A ground-state bootstrap for a spin-½ chain with XZ, ZX and X terms

Each site n ∈ ℤ has a spin ½, with Pauli matrices Xₙ, Yₙ, Zₙ, and

H = Σₙ [XₙZₙ₊₁ + ZₙXₙ₊₁ + 0.5 Xₙ].

Without a trial state, bound ⟨XₙZₙ₊₁⟩ and the energy per site, e, in every translation-invariant ground state.

Bounds are rounded outwards (lower ones down, upper ones up). Widths and percentages come from the printed bounds.

A ground state is stationary and no local operator A can lower its energy, so ⟨[H, A]⟩ = 0 and ⟨A†[H, A]⟩ ≥ 0. Here

[H, Xₙ] = 2i(Xₙ₋₁Yₙ + YₙXₙ₊₁),
[H, Yₙ] = 2i(0.5Zₙ − Xₙ₋₁Xₙ + Zₙ₋₁Zₙ − XₙXₙ₊₁ + ZₙZₙ₊₁),
[H, Zₙ] = 2i(−0.5Yₙ − Zₙ₋₁Yₙ − YₙZₙ₊₁).

A semidefinite program over locally translation-invariant density matrices on three spins gives only ⟨XₙZₙ₊₁⟩ ≥ −0.708. Each line adds one equation, or the real part of one inequality, rescaled and with its strings translated to the origin. It was picked for its gain and brevity, from up to 12 violated ones tried at that step. Its value at the previous optimum and the program's new bound follow.
- A = X₁Y₂: ⟨2X₁ − X₁Z₂ + 2X₁X₂X₃ − 2X₁Y₂Y₃ − 2X₁Z₂Z₃⟩ = 0 (was 0.71), and now ⟨XₙZₙ₊₁⟩ ≥ −0.699.
- A = 2X₁ − iY₁X₂ − iZ₁Y₂: ⟨3X₁ − 2Z₁ + 4X₁Z₂ − 4Y₁Y₂ + 20Z₁X₂ + 4X₁X₃ − 4Z₁Z₃⟩ ≤ −8 (was 9.42), and now ⟨XₙZₙ₊₁⟩ ≥ −0.694.
- A = X₁Y₂Z₃: ⟨X₁Y₂Y₃ − X₁Z₂Z₃⟩ = 0 (was 0.12), and now ⟨XₙZₙ₊₁⟩ ≥ −0.693.
- A = Y₁Z₂: ⟨2Z₁ − Y₁Y₂ + Z₁Z₂ − 2X₁X₂Z₃ − 2Y₁Y₂Z₃ + 2Z₁Z₂Z₃⟩ = 0 (was −0.35), and now ⟨XₙZₙ₊₁⟩ ≥ −0.690.

Starting afresh from ⟨XₙZₙ₊₁⟩ ≤ 0.708:
- A = X₂ − iX₁Y₂: ⟨X₁ + 8X₁Z₂ + 4Z₁X₂ + 4X₁X₃⟩ ≤ −4 (was 5.66), and now ⟨XₙZₙ₊₁⟩ ≤ 0.020.
- A = X₁Y₂ − 2iX₁Z₂ + iY₁Y₂: ⟨3X₁ + 4Z₁ + 26X₁Z₂ + 4Z₁X₂ − 8X₁X₃ − 8Z₁Z₃ + 8X₁Z₂X₃ − 4Z₁X₂Z₃ − 4Z₁Z₂X₃⟩ ≤ −4 (was 11.52), and now ⟨XₙZₙ₊₁⟩ ≤ −0.042.
- A = Y₁ − 2iZ₁ + 2Y₁Z₂: ⟨21X₁ + 24Z₁ + 40X₁Z₂ + 20Z₁X₂ + 16Z₁Z₃ + 8X₁Z₂Z₃ + 8Z₁X₂Z₃⟩ ≤ −20 (was 16.14), and now ⟨XₙZₙ₊₁⟩ ≤ −0.084.
- A = 2Z₁ + iX₁Y₂ + iY₁Z₂: ⟨7X₁ + 2Z₁ + 20X₁Z₂ − 4Y₁Y₂ + 4Z₁X₂ − 4X₁X₃ + 4Z₁Z₃⟩ ≤ −8 (was −4.92), and now ⟨XₙZₙ₊₁⟩ ≤ −0.123.

Starting afresh from e ≤ 1.603:
- A = 2Y₂ − iZ₂ − 2iZ₁Z₂: ⟨21X₁ + 24Z₁ + 34X₁Z₂ + 16Y₁Y₂ + 38Z₁X₂ + 16Z₁Z₃ + 8Z₁X₂Z₃⟩ ≤ −20 (was 92.18), and now e ≤ 0.175.
- A = 2X₂ − 2iX₁Y₂ − iY₁Z₂: ⟨3X₁ − 2Z₁ + 19X₁Z₂ − 4Y₁Y₂ + 5Z₁X₂ + 4X₁X₃ − 4Z₁Z₃⟩ ≤ −8 (was 8.58), and now e ≤ −0.180.
- A = Z₂ + iY₁X₂ + iZ₁Y₂: ⟨2X₁ + X₁Z₂ − 2Y₁Y₂ + 7Z₁X₂ − 2X₁X₃⟩ ≤ −2 (was 4.15), and now e ≤ −0.442.

The state may be averaged over complex conjugation and over the Pauli strings that commute with H, which settles many equations. With the remaining ones that fit the window (for single strings A within it), and the inequalities of all A on k adjacent spins, the bounds are as follows. Widths are those of e, relative to the estimate |e| ≈ 1.55112 from the trial state below.

spins | k | equations | ⟨XₙZₙ₊₁⟩ | e | width / |e| | time
3 | 2 | 7 | −0.678 to −0.392 | −1.591 to −0.746 | 54% | 0.06 s
4 | 3 | 22 | −0.653 to −0.591 | −1.585 to −1.323 | 17% | 0.4 s
5 | 3 | 94 | −0.623 to −0.605 | −1.55580 to −1.507 | 3.1% | 1 s
6 | 3 | 376 | −0.622 to −0.610 | −1.55580 to −1.523 | 2.1% | 39 s

A matrix-product state of bond dimension 16 has ⟨XₙZₙ₊₁⟩ = −0.6149 and proves e ≤ −1.55112. On five spins:

conditions | ⟨XₙZₙ₊₁⟩
equations only | −0.641 to 0.641
equations, k = 1 | −0.641 to 0.498
equations, k = 2 | −0.631 to −0.444
equations, k = 3 | −0.623 to −0.605
e ≤ −1.55112 only | −0.639 to −0.604
equations, k = 3, e ≤ −1.55112 | −0.6228 to −0.6144

The interval from commutators, of width 0.018, is 1.9 times narrower than the one from the trial energy, of width 0.035. On five spins positivity alone gives e ≥ −1.55964, and commutators raise that to −1.55580, closing about 45% of its gap to −1.55112. Without a trial state, the best bounds are −0.622 ≤ ⟨XₙZₙ₊₁⟩ ≤ −0.610 and −1.55580 ≤ e ≤ −1.523. They come from the first table's row for six spins. The programs' certificates are not printed.